Stark shift of 3-methyleneoxetane at 40 kV/cm

Treat 3-methyleneoxetane (SMILES C=C1COC1) as a rigid rotor with principal axes a, b and c, ignoring nuclear spin. Its calculated dipole (B3LYP/def2-SVPD) is 1.67 D along the a axis. With no angular momentum about the field, a state is a function of the field's direction n = (x, y, z) in the frame (a, b, c). In GHz, with its rounded rotational constants, a coupling of 0.5034 per D·kV/cm and L = −i n×∇ on the unit sphere,

H = 11.9 L_x² + 4.68 L_y² + 3.52 L_z² − 33.6x.

Bound its lowest eigenvalue E, and how well 40 kV/cm orients the dipole. All claims are about this model, not about experiment.

Bounds, including derived ones and any figure marked "at least", are rounded outwards (lower ones down, upper ones up). Gaps and percentages come from the printed bounds.

The field term alone gives E ≥ −33.6. To use the kinetic energy, take Barta's bound E ≥ min Hψ/ψ with ψ = exp(k·n). The linear part of this local energy is (8.2k_x − 33.6)x, when k_y = k_z = 0, and the rest is −11.9(n×k)_x² − 4.68(n×k)_y² − 3.52(n×k)_z². Cancelling the linear part, with k ≈ (4.1, 0, 0), proves E ≥ −78.6, worse than before. The better choice k = (1.7, 0, 0) has

Hψ/ψ ≈ −19.66x − 10.173y² − 13.525z².

Add 13.53(x² + y² + z² − 1), which is zero, and complete the squares:

13.53(x − 0.7265)² + 3.357y² + 0.0048z² − 20.672.

Done in exact fractions, this gives E ≥ −20.68.

From above, k = (2, 0, 0) has |⟨n⟩| = coth 2|k| − 1/(2|k|) = 0.7506712, with |k| = 2.000000, and energy (0.7506712/2.000000)(4.1·2² − 33.6·2). Hence E ≤ −19.067.

For a convergent ladder, keep the spherical harmonics up to J, and within the rest replace the field term by its minimum, −33.6. That lowers H and leaves only shell J + 1 coupled; higher shells lie above 3.52(J + 2)(J + 3) − 33.6. At J = 0 the coupled levels solve E = −33.6²/[3(−25.40 − E)], the rest of shell 1 lies at −18.18 and −17.02, and the bound is the least of all these.

J | lower | Ritz (upper) | gap/|E| | time
0 | −36 | 0 | 188% | 6 ms
1 | −25.3 | −15.7 | 50% | 5 ms
2 | −19.52 | −18.78 | 3.9% | 6 ms
3 | −19.148 | −19.121 | 0.14% | 7 ms
4 | −19.13864 | −19.13815 | 0.0026% | 8 ms
5 | −19.138521 | −19.138515 | 3.1×10⁻⁵% | 8 ms
6 | −19.138520 | −19.138519 | 5.2×10⁻⁶% | 10 ms

So the exponentials miss E by 8.1% from below and 0.37% from above, and the ladder passes them at J = 2 and J = 3. Second-order perturbation theory, −(33.6²/8.2)/3 = −45.9, is too low by at least 26. Harmonic libration about the field, with quanta 15.38 and 17.73, gives half their sum less 33.6, or −17.05, too high by at least 2.0.

E is concave in the field, and its slope against the relative field is −33.6⟨cos⟩, for the angle between dipole and field. At 39.6 and 40.4 kV/cm it is at least −18.88616 and −19.39131, against at most −19.13851 midway. So (−18.88616 + 19.13851)/0.01 ≤ 33.6⟨cos⟩ ≤ (−19.13851 + 19.39131)/0.01, and for 3-methyleneoxetane ⟨cos⟩ lies in [0.7510, 0.7524]. The next eigenvalue of this H, 8.2 above E without a field, lies in [4.436715, 4.436716] by the last row's matrices, which is 23.5752 to 23.5753 above it.

Gaps and ratios use the printed bounds unless stated. Intermediate decimals and uncertified values are each rounded from full precision, but the libration estimate uses the printed ones. The comparisons with E use the table's best bounds, which are tighter than the worked exponentials'.